Lowest level of a polyomino of 18 squares with repulsive and attractive walls

· · A B · ·
· · C D E ·
· · · F G H
I J K L M ·
N O · · P ·
· Q · · R ·

In the union of these 18 unit squares, a particle has the energy ∫|∇ψ|² + ∮αψ², so that ∂ψ/∂n + αψ = 0 on the boundary. Here α = −1 along the left of IN, the top of AB and the right of H; and α = 5 on every other wall. Bound the lowest eigenvalue λ, in the continuum, and decide its sign. Then bound the probabilities of some well-occupied squares.

Bounds, including those on probabilities, are rounded outwards (lower ones down, upper ones up). Gaps and the probabilities' ranges come from the printed numbers.

A constant ψ gives λ ≤ (5×25 − 1×5)/18 = 20/3. Along a straight run of squares, the energy per unit probability is at least the lowest level of an interval with the same length and end coefficients.

direction | runs | length | α at the ends | level ≥
along x | AB | 2 | 5, 5 | 1.726
along x | CDE | 3 | 5, 5 | 0.856
along x | FGH | 3 | −1, 5 | −0.994
along x | IJKLM | 5 | −1, 5 | −1.000
along x | NO | 2 | −1, 5 | −0.947
along x | P, Q, R | 1 | 5, 5 | 5.218
along y | AC | 2 | −1, 5 | −0.947
along y | BDFL | 4 | −1, 5 | −1.000
along y | EGMPR | 5 | 5, 5 | 0.338
along y | H, K | 1 | 5, 5 | 5.218
along y | IN | 2 | 5, 5 | 1.726
along y | JOQ | 3 | 5, 5 | 0.856

No square's two runs are cheaper than L's, so slicing gives λ ≥ −2.

From above, try a piecewise bilinear ψ with these corner values:

 ·  ·  5 20  5  ·  ·
 ·  ·  2  7  2  0  ·
 ·  ·  0  1  2  0  0
 0  0  0  0  1  0  0
 0  0  0  0  0  0  ·
 0  0  0  ·  0  0  ·
 ·  0  0  ·  0  0  ·

Summed over A to R, ∫|∇ψ|² = (1084 + 1084 + 166 + 114 + 24 + 12 + 16 + 0 + 0 + 0 + 0 + 4 + 4 + 0 + 0 + 0 + 0 + 0)/6 = 418 and ∫ψ² = (3118 + 3118 + 304 + 372 + 48 + 42 + 28 + 0 + 0 + 0 + 0 + 4 + 4 + 0 + 0 + 0 + 0 + 0)/36 = 391/2. The integral of ψ² is 350 where α = −1 and 88/3 where α = 5. So λ ≤ 56/51 ≤ 1.099.

Hersch's method gives each shared edge its own number p, and adds p∫ψ² over that edge to the energy on one side and −p∫ψ² on the other, which changes nothing in total. Each square then separates into intervals with these Robin coefficients at their ends (α at walls), and λ is at least the lowest square's level. The table gives each interval's two coefficients and its ground state, with rounded constants and coordinates measured within the square, and adds up the exact levels, each rounded down.

square | x ends: ground state | y ends: ground state | level ≥
A | (5, −0.02): sin(1.30x + 0.25) | (1.06, −1): sinh(0.991y + 1.7) | 1.692 − 0.982 = 0.710
B | (0.02, 5): sin(1.33(1−x) + 0.26) | (0.82, −1): cosh(1.03y + 1.1) | 1.759 − 1.060 = 0.699
C | (5, −0.23): sin(1.15x + 0.23) | (5, −1.06): sinh(0.775y + 0.16) | 1.316 − 0.601 = 0.715
D | (0.23, 1.44): cos(1.12x − 0.20) | (1.2, −0.82): sinh(0.734y + 0.71) | 1.243 − 0.539 = 0.704
E | (−1.44, 5): sinh(1.33(1−x) + 0.27) | (0.51, 5): sin(1.58(1−y) + 0.31) | −1.761 + 2.489 = 0.728
F | (5, 0.32): sin(1.49x + 0.29) | (0.9, −1.2): cosh(1.23y + 0.93) | 2.226 − 1.519 = 0.707
G | (−0.32, 1.96): sin(0.803(1−x) + 0.39) | (1.22, −0.51): sin(0.266y + 0.21) | 0.644 + 0.070 = 0.714
H | (−1.96, −1): cosh(2.12(1−x) − 0.51) | (5, 5): sin(2.28y + 0.43) | −4.506 + 5.218 = 0.712
I | (−1, 1.01): sinh(0.998(1−x) + 2.6) | (−0.01, 5): sin(1.31(1−y) + 0.26) | −0.997 + 1.709 = 0.712
J | (−1.01, 0.04): cosh(1.20(1−x) + 0.033) | (0.26, 5): sin(1.46(1−y) + 0.28) | −1.436 + 2.138 = 0.702
K | (−0.04, −2.06): cosh(2.12x − 0.019) | (5, 5): sin(2.28y + 0.43) | −4.505 + 5.218 = 0.713
L | (2.06, −0.19): sin(0.943x + 0.43) | (5, −0.9): sinh(0.412y + 0.083) | 0.888 − 0.171 = 0.717
M | (0.19, 5): sin(1.43(1−x) + 0.28) | (2.12, −1.22): sinh(1.15y + 0.61) | 2.032 − 1.322 = 0.710
N | (−1, 0.87): cosh(1.02(1−x) + 1.3) | (5, 0.01): sin(1.32y + 0.26) | −1.043 + 1.742 = 0.699
O | (−0.87, 5): sinh(0.305(1−x) + 0.061) | (2.15, −0.26): sin(0.894y + 0.39) | −0.093 + 0.798 = 0.705
P | (5, 5): sin(2.28x + 0.43) | (2.15, −2.12): sinh(2.12y + 2.5) | 5.218 − 4.493 = 0.725
Q | (5, 5): sin(2.28x + 0.43) | (5, −2.15): sinh(2.13y + 0.45) | 5.218 − 4.518 = 0.700
R | (5, 5): sin(2.28x + 0.43) | (5, −2.15): sinh(2.13y + 0.45) | 5.218 − 4.518 = 0.700

Hence λ ≥ 0.699, set by B and N. Subdividing tightens this. Each row below uses the optimal p on its grid for the lower bound, and Rayleigh–Ritz with piecewise biquadratic functions for the upper one. The best trial state's kinetic energy is 2.22. Graded parts grow as 1:3:5:… from both ends.

parts per side | numbers p | functions | lower | upper | gap/kinetic energy | time
1 | 21 | 103 | 0.706 | 0.741 | 1.6% | 10 ms
2 equal | 114 | 349 | 0.722 | 0.734 | 0.54% | 20 ms
4 graded | 516 | 1273 | 0.7292 | 0.7323 | 0.14% | 60 ms
8 graded | 2184 | 4849 | 0.73125 | 0.73205 | 0.036% | 0.2 s
16 graded | 8976 | 18913 | 0.73182 | 0.73203 | 0.0095% | 1.0 s

The attraction is too weak to pull λ below zero, which the printed certificate is the first to prove.

Add a potential ±v where the ground state has probability P. As a trial state it gives λ(±v) ≤ λ ± vP, so with λ ≤ 0.73203, Hersch's lower bounds on λ(+v) and λ(−v) confine P.

place | v | λ(+v) ≥ | λ(−v) ≥ | proved range of P | best trial state
B | 0.1 | 0.75218 | 0.68721 | 20.1% to 44.9% | 44.1%
A | 0.1 | 0.75218 | 0.68807 | 20.1% to 44.0% | 43.2%
D | 0.2 | 0.74389 | 0.71869 | 5.9% to 6.7% | 6.3%
C | 0.2 | 0.74076 | 0.72218 | 4.3% to 5.0% | 4.6%